Seven quantum particles joined as a network of 11 bonds: bounds from springs

Seven distinguishable particles of mass 1 move in the one-dimensional continuum at zero total momentum. They are bonded along 12, 14, 15, 16, 17, 23, 26, 34, 36, 45, 46, and H = Σpᵢ²/2mᵢ + Σ_bonds v(r), with ħ = 1. Bound the ground-state energy E for v = √r and v = r⁴.

Bounds are rounded outwards (lower ones down, upper ones up), and the constants in their formulas in the safe direction; error margins can move even an exact value by one in its last digit. Percentages come from the printed numbers.

If the kinetic energy is at least Σap², with each p conjugate to its bond, then E is at least the sum of the lowest levels e(a) of ap² + v. The naive split divides each particle's 1/2m equally among its bonds. Any springs kr²/2 on the bonds give a split that wastes nothing: if their ground state has ⟨r²⟩ = (1/2)D on a bond, then a = kD²/2 and p = Σₗ⟨rₗ·r⟩pₗ/⟨r²⟩ (optimized Hall–Post). In the tables D, a and e are rounded down in turn, and sums count each bond of a row. For k = 1 the normal modes' z = ω² solve z⁶ − 22z⁵ + 191z⁴ − 828z³ + 1860z² − 2008z + 798 = 0, and are 0.939, 1.72, 3.49, 4.18, 5.38, 6.29, so Σω = ΣD ≈ 11.02.
bonds | naive a | D | a
12 | 1/10 + 1/6 = 4/15 | 0.97251 | 0.47288
14 | 1/10 + 1/8 = 9/40 | 0.89119 | 0.39710
15 | 1/10 + 1/4 = 7/20 | 1.05087 | 0.55216
16 | 1/10 + 1/8 = 9/40 | 0.90094 | 0.40584
17 | 1/10 + 1/2 = 3/5 | 1.28700 | 0.82818
23 | 1/6 + 1/6 = 1/3 | 1.01970 | 0.51989
26 | 1/6 + 1/8 = 7/24 | 0.95817 | 0.45904
34 | 1/6 + 1/8 = 7/24 | 0.99226 | 0.49228
36 | 1/6 + 1/8 = 7/24 | 0.95770 | 0.45859
45 | 1/8 + 1/4 = 3/8 | 1.06956 | 0.57197
46 | 1/8 + 1/8 = 1/4 | 0.92116 | 0.42426

For v = √r, scaling gives e(a) ≥ 1.05961 a^(1/5). The best springs obey k ∝ 1/D^(3/4), solved by iteration (0.06 s) and rounded.
bond | naive e | e at k = 1 | tuned k | D | a | e
12 | 0.813 | 0.91221 | 0.93 | 1.00822 | 0.47267 | 0.91213
14 | 0.786 | 0.88089 | 1 | 0.91613 | 0.41964 | 0.89067
15 | 0.858 | 0.94093 | 0.86 | 1.12465 | 0.54388 | 0.93809
16 | 0.786 | 0.88474 | 1 | 0.91830 | 0.42163 | 0.89152
17 | 0.956 | 1.02040 | 0.68 | 1.54012 | 0.80646 | 1.01499
23 | 0.850 | 0.92966 | 0.89 | 1.06656 | 0.50620 | 0.92472
26 | 0.828 | 0.90680 | 0.95 | 0.98593 | 0.46172 | 0.90786
34 | 0.828 | 0.91957 | 0.92 | 1.02843 | 0.48652 | 0.91741
36 | 0.828 | 0.90663 | 0.95 | 0.98653 | 0.46228 | 0.90808
45 | 0.870 | 0.94759 | 0.85 | 1.14349 | 0.55571 | 0.94214
46 | 0.803 | 0.89263 | 0.98 | 0.93859 | 0.43166 | 0.89572
Summing over bonds gives E ≥ 9.206 (naive), 10.14205 (k = 1) and 10.14333 (tuned k). Parabolas α + 0.84 kr²/2 that touch v lie above it, so envelope theory gives Σα + (1/2)Σω ≤ 7.179 + 5.224 × √0.84, and E ≤ 11.967. A Gaussian with variances sD has ⟨H⟩ ≤ 1.3060/s + 9.1574 s^(1/4), so E ≤ 10.232 at s = 0.638. Write it as exp(−ρ²/4s). Any function of this hyperradius ρ sees at most −0.87067∇² + 6.0414 √ρ in 6 dimensions, the operator that reproduces those terms, so E ≤ 10.206.
Thus 10.14333 ≤ E ≤ 10.206. Relative to the best upper bound, the three splits fall short by 9.8%, 0.63% and 0.61%, and the envelope misses by 17%. Tuning the springs closes 2% of the gap left at k = 1.

For v = r⁴, scaling gives e(a) ≥ 1.06036 a^(2/3). The best springs obey k ∝ D, solved by iteration (0.06 s) and rounded.
bond | naive e | e at k = 1 | tuned k | D | a | e
12 | 0.4393 | 0.64360 | 0.83 | 1.06885 | 0.47411 | 0.64472
14 | 0.3922 | 0.57286 | 0.76 | 0.99123 | 0.37336 | 0.54980
15 | 0.5266 | 0.71366 | 0.87 | 1.13215 | 0.55756 | 0.71831
16 | 0.3922 | 0.58124 | 0.78 | 1.00514 | 0.39401 | 0.56989
17 | 0.7543 | 0.93512 | 1 | 1.29762 | 0.84190 | 0.94542
23 | 0.5097 | 0.68558 | 0.86 | 1.11052 | 0.53029 | 0.69469
26 | 0.4663 | 0.63098 | 0.82 | 1.05726 | 0.45829 | 0.63029
34 | 0.4663 | 0.66109 | 0.84 | 1.08953 | 0.49857 | 0.66671
36 | 0.4663 | 0.63057 | 0.82 | 1.05569 | 0.45693 | 0.62905
45 | 0.5514 | 0.73063 | 0.89 | 1.14974 | 0.58824 | 0.74442
46 | 0.4208 | 0.59869 | 0.79 | 1.02782 | 0.41728 | 0.59211
Summing over bonds gives E ≥ 5.3854 (naive), 7.38402 (k = 1) and 7.38541 (tuned k). Parabolas α + 1.89 kr²/2 that touch v lie below it, so envelope theory gives Σα + (1/2)Σω ≥ −1.7499 + 5.0726 × √1.89, and E ≥ 5.2237. A Gaussian with variances sD has ⟨H⟩ ≤ 1.2682/s + 39.396 s², so E ≤ 7.5344 at s = 0.252. Functions of its hyperradius see at most −0.84547∇² + 0.82076 ρ⁴ in 6 dimensions, so E ≤ 7.4742.
Thus 7.38541 ≤ E ≤ 7.4742. Relative to the best upper bound, the three splits fall short by 28%, 1.2% and 1.2%, and the envelope misses by 30%. Tuning the springs closes 2% of the gap left at k = 1.